Densest packings on the lattice of corner-sharing octahedra that avoid given separations

The infinite lattice of corner-sharing octahedra consists of the integer points (x, y, z) with exactly one odd coordinate, with metric R² = x² + y² + z². Each site has an occupation n = 0 or 1. Pairs fall into symmetry classes, and no two particles may form a pair of an excluded class.

class | R² | example | pairs per site
2 | 4 | (0,1,0) to (2,1,0), ends share 2 class-1 neighbours | 2
2′ | 4 | (−1,0,0) to (1,0,0), ends share 4 class-1 neighbours | 1
3 | 6 | (2,1,0) to (0,0,1) | 8
6 | 12 | (−1,0,0) to (1,2,2) | 4
7 | 14 | (3,2,0) to (0,0,1) | 16

Bound the greatest density θ of this hard-core gas, over all configurations, when the excluded classes are {2, 2′}, {2, 2′, 3}, {2, 2′, 3, 6} or {2, 2′, 3, 6, 7}.

An inequality that holds in every state of a small cluster can be averaged over all the cluster's symmetry images. That makes it a linear constraint on θ = ⟨n⟩ in any configuration, periodic or not. Below, a, b, c, … are the values on a cluster's sites, in order, and brackets give the classes of their pairs.

Excluding {2, 2′}.
On the pair a (0,1,0), b (2,1,0) [excluded], ⟨(1−a)(1−b)⟩ = 1 − 2θ ≥ 0. Hence θ ≤ 1/2.
With particles only where x + y + z ≡ 1 mod 4 (6-site cell, space group R-3m), θ = 1/2 is attained.

Excluding {2, 2′, 3}.
On the triangle a (1,2,0), b (0,0,1), c (2,0,1) [all pairs excluded], only one particle fits, so 1 − 3θ ≥ 0. Hence θ ≤ 1/3.
On a (1,−2,0), b (−1,0,0), c (1,0,0), d (3,0,0), e (1,2,0), f (0,−2,1), g (2,−2,1), k (0,0,1), l (2,0,1), m (0,2,1), o (2,2,1), p (0,−1,2), r (2,−1,2), s (1,0,2), t (0,1,2), u (2,1,2), add these lines, whose means follow the arrows:
  8s − 2(a + e + f + g + m + o + p + r + t + u) − 3(k + l) − 4c → −22θ
  3(ck + cl) + 2(af + ag + em + eo + fp + gr + mt + ou) + kp + kt + lr + lu − (bk + dl) − 4(ks + ls + ps + rs + st + su) → 0, in a further class 1, with R² = 2
  2(fl + gk + ko + lm) − 4(as + es) → 0, in a further class 4′, with R² = 8
Over 245 allowed states the least sum is −4, so 2 − 11θ ≥ 0. Hence θ ≤ 2/11.
With particles only at (0,0,1), with periods (2,2,0), (2,0,2), (0,2,2) (6-site cell, space group I4/mmm), θ = 1/6, which is 1/66 short.

Excluding {2, 2′, 3, 6}.
On a (1,0,−2), b (0,1,−2), c (2,1,−2), d (1,2,−2), e (0,0,−1), f (2,0,−1), g (0,2,−1), k (2,2,−1), l (0,−1,0), m (2,−1,0), o (−1,0,0), p (1,0,0), r (3,0,0), s (0,1,0), t (2,1,0), u (−1,2,0), v (1,2,0), w (3,2,0), β (0,0,1), γ (2,0,1), ζ (0,2,1), η (2,2,1), κ (1,0,2), ξ (0,1,2), π (2,1,2), ρ (1,2,2), add:
  u + w − 2(l + m + p) − 3(e + f + g + k + v + β + γ + ζ + η) − 4(b + c + d + s + t + ξ + π + ρ) − 5(a + κ) → −73θ
  3(ae + af + βκ + γκ) + 2(ab + ac + bd + bg + cd + ck + el + fm + lβ + mγ + ζξ + ηπ + κξ + κπ + ξρ + πρ) + be + cf + dg + dk + βξ + γπ + ζρ + ηρ − (gs + kt + os + rt + sζ + tη) − 2(ep + es + fp + ft + gv + kv + pβ + pγ + su + sβ + tw + tγ + vζ + vη) − 3(lp + mp) − 6(lo + mr) → 0, in class 1
  4(lt + ms) + ov + rv − (ao + ar + bl + cm + eγ + fβ + lξ + mπ + oκ + rκ) → 0, in a further class 4, with R² = 8
  3(lv + mv) + ot + rs − 2(lr + lu + mo + mw) → 0, in a further class 5, with R² = 10
  2(dl + dm + lρ + mρ) + br + co + oπ + rξ − (dβ + dγ + ew + eρ + fu + fρ + gm + kl + lη + mζ + uγ + wβ) → 0, in a further class 7, with R² = 14
  aκ − dρ → 0, in a further class 8, with R² = 16
  or − uw → 0, in a further class 8′, with R² = 16
Over 2,249 allowed states the least sum is −13, so 13 − 73θ ≥ 0. Hence θ ≤ 13/73.
With the same packing, θ = 1/6, which is 5/438 short.

Excluding {2, 2′, 3, 6, 7}.
On a (0,2,−1), b (2,−1,0), c (2,1,0), d (0,2,1), e (−1,0,2), f (1,0,2) [all pairs excluded], only one particle fits, so 1 − 6θ ≥ 0. Hence θ ≤ 1/6.
With the same packing, θ = 1/6 is attained.

excluded classes | sites in the largest cluster that the bound uses | upper bound | packing's density | gap relative to that density
{2, 2′} | 2 | 1/2 | 1/2 | 0
{2, 2′, 3} | 16 | 2/11 | 1/6 | 9.1%
{2, 2′, 3, 6} | 26 | 13/73 | 1/6 | 6.8%
{2, 2′, 3, 6, 7} | 6 | 1/6 | 1/6 | 0